Bose–Hubbard model on the comb at filling 3/4

Each site of the infinite comb (a backbone of A sites, each with one B site hanging from it) holds any number of bosons, n = b†b. An A site (1/2 of all) has 2 backbone bonds and 1 tooth bond, and a B site has 1 tooth bond.
H = −Σ_backbone K_ij − Σ_tooth K_ij + Σ u_i, with K_ij = b_i†b_j + h.c. and u = n(n − 1).
Bound e, the lowest energy per site at mean density ⟨n⟩ = 3/4.

Bounds and percentage ranges are rounded outwards (lower ends down, upper ends up). Gaps and other percentages come from the printed numbers.

Anderson's bound writes H as a sum of overlapping cluster Hamiltonians h, each at least its lowest level. A chemical potential handles the density: replacing u by v = u + 1.1n shifts e by 0.825. Each h conserves N = Σ n, so small N can be diagonalized (levels at or near the minimum are rounded down, to certified floors). For the tail of large N, h is bounded by a sum of one-site floors, since ±K_ij ≤ n_i + n_j.
A backbone bond has h = −K₁₂ + (1/3)(v₁ + v₂). On |1, 1⟩, |2, 0⟩ (symmetrized) it is [11/15, −2; −2, 1.4]. For N = 0…4 the lowest levels are 0, −0.633, −0.961, −0.9704, −0.657. For whole n the floor is (1/3)n² − (29/30)n ≥ 0.7n − 2 on each end, so h ≥ 0.7N − 4, which is at least −0.5 from N = 5 on.
A tooth bond, from A to B, has h = −K₁₂ + (1/3)v₁ + v₂. On |0, 2⟩, |1, 1⟩, |2, 0⟩ it is [4.2, −√2, 0; −√2, 22/15, −√2; 0, −√2, 1.4]. For N = 0…3 the lowest levels are 0, −0.3318, −0.22, 0.367. For whole n the floor is (1/3)n² − (29/30)n ≥ 0.7n − 2 on A and n² − 0.9n ≥ 0.7n − 0.6 on B, so h ≥ 0.7N − 2.6, which is at least 0.2 from N = 4 on.
So e ≥ −0.825 + 1/2 × (−0.9704) + 1/2 × (−0.3318) ≥ −1.477.

For the star of bonds around an A site, let h be 0.7u + 0.58n at the centre, plus the mean of 0.3u + 0.5n − K over its 2 backbone neighbours, plus u + 1.08n − K for its tooth neighbour. For N = 0…8 the lowest levels are 0, −0.602, −0.919, −1.0648, −1.065, −0.928, −0.658, −0.256, 0.275. For whole n the floor is 0.7n² − 2.12n ≥ 0.4n − 2.24 on the centre, 0.15n² − 0.4n ≥ 0.4n − 1.05 on each of 2 tips and n² − 0.92n ≥ 0.4n − 0.32 on one tip, so h ≥ 0.4N − 4.66, which is at least −1.06 from N = 9 on. The stars add up to H with u replaced by u + 1.08n, so e ≥ −0.81 + 1/2 × (−1.065) ≥ −1.343.

Trial states bound e from above. The best Gutzwiller product of one-site states that was found has probabilities P(0), P(1), … ≈ 0.261, 0.476, 0.220, 0.040, 0.003, <0.001, … with |⟨b⟩| = 1.00 on A, and 0.591, 0.369, 0.039, 0.001, <0.001, … with |⟨b⟩| = 0.65 on B. From its unrounded amplitudes, on-site energy 0.404 and hopping −1.64 give e ≤ −1.236. Products of clusters of 2 sites, holding all the tooth bonds, give −1.251. Matrix-product states of bond dimension 2, 4, 8 and 12 give −1.281, −1.288, −1.289 and −1.289.

In the table, a cluster's bonds first have equal weights within a class, each with its share of its ends. Then each u, n and bond gets its own weight. The chemical potential is optimized for every entry. Sectors up to the listed N (lower for a row's smaller clusters) are certified one by one, on symmetric states, which hold the lowest level by Perron–Frobenius. A double star is a bond and every bond that touches it. Gaps from the reweighted bounds to −1.289 are relative to T = 1.65, the size of the hopping energy in the matrix-product state.
clusters | sites | N ≤ | states in the largest sector | e ≥ (equal) | e ≥ (reweighted) | gap | seconds
bonds | 2, 2 | 24 | 25 | −1.476 | −1.443 | 9.3% | 0.2
stars | 4 | 10 | 161 | −1.347 | −1.343 | 3.3% | 0.2
sections 2 sites long | 4 | 10 | 146 | −1.375 | −1.375 | 5.2% | 0.1
sections 3 sites long | 6 | 15 | 7872 | −1.328 | −1.326 | 2.2% | 2
double stars | 6, 4 | 15 | 7752 | −1.338 | −1.322 | 2.0% | 2

Once averaged over the lattice's symmetries, a state has the same ⟨n⟩, ⟨u⟩ and ⟨K⟩ throughout each class, and reweighting exploits that. The optimum of the equally weighted double stars has these uncertified averages (leaving out a cluster whose bonds' best weights are nearly 0, where any missing share lies):
part | averages | its best share of the class's u or K
α: 2 A sites of degree 3 | ⟨n⟩ = 1.00, ⟨u⟩ = 0.55 | 0.88
β: 2 A sites of degree 1 | ⟨n⟩ = 1.08, ⟨u⟩ = 0.61 | 0.11
γ: 2 B sites of degree 1 | ⟨n⟩ = 0.42, ⟨u⟩ = 0.05 | 1.00
1 backbone bond α–α | ⟨K⟩ = 1.84 | 0.55
2 backbone bonds α–β | ⟨K⟩ = 1.99 | 0.44
2 tooth bonds α–γ | ⟨K⟩ = 1.26 | 1.00
After reweighting, ⟨u⟩ = 0.62 on A sites, ⟨u⟩ = 0.06 on B sites, ⟨K⟩ = 2.00 on backbone bonds and ⟨K⟩ = 1.33 on tooth bonds. Leaving the weights of n, of u or of the bonds unoptimized gives −1.327, −1.331 or −1.332. With all weights free, also making equivalent sites agree on every P(n) up to n = 4 gives −1.321. Thus −1.321 ≤ e ≤ −1.289, and the Gutzwiller bound is too high by 3.2% to 5.2% of T.

With the hopping scaled by s, using reweighted double stars:
s | e ≥ | Gutzwiller e ≤ | its largest |⟨b⟩|
1/4 | −0.205 | −0.162 | 0.73
1/2 | −0.530 | −0.464 | 0.89
3/4 | −0.914 | −0.835 | 0.96
5/4 | −1.743 | −1.652 | 1.02
3/2 | −2.173 | −2.077 | 1.04
2 | −3.047 | −2.945 | 1.06
As e is concave in s, the true hopping energy at s = 1 is at least (−3.047 + 1.289)/1 = −1.758 and at most (−1.289 + 0.53)/0.5 = −1.518.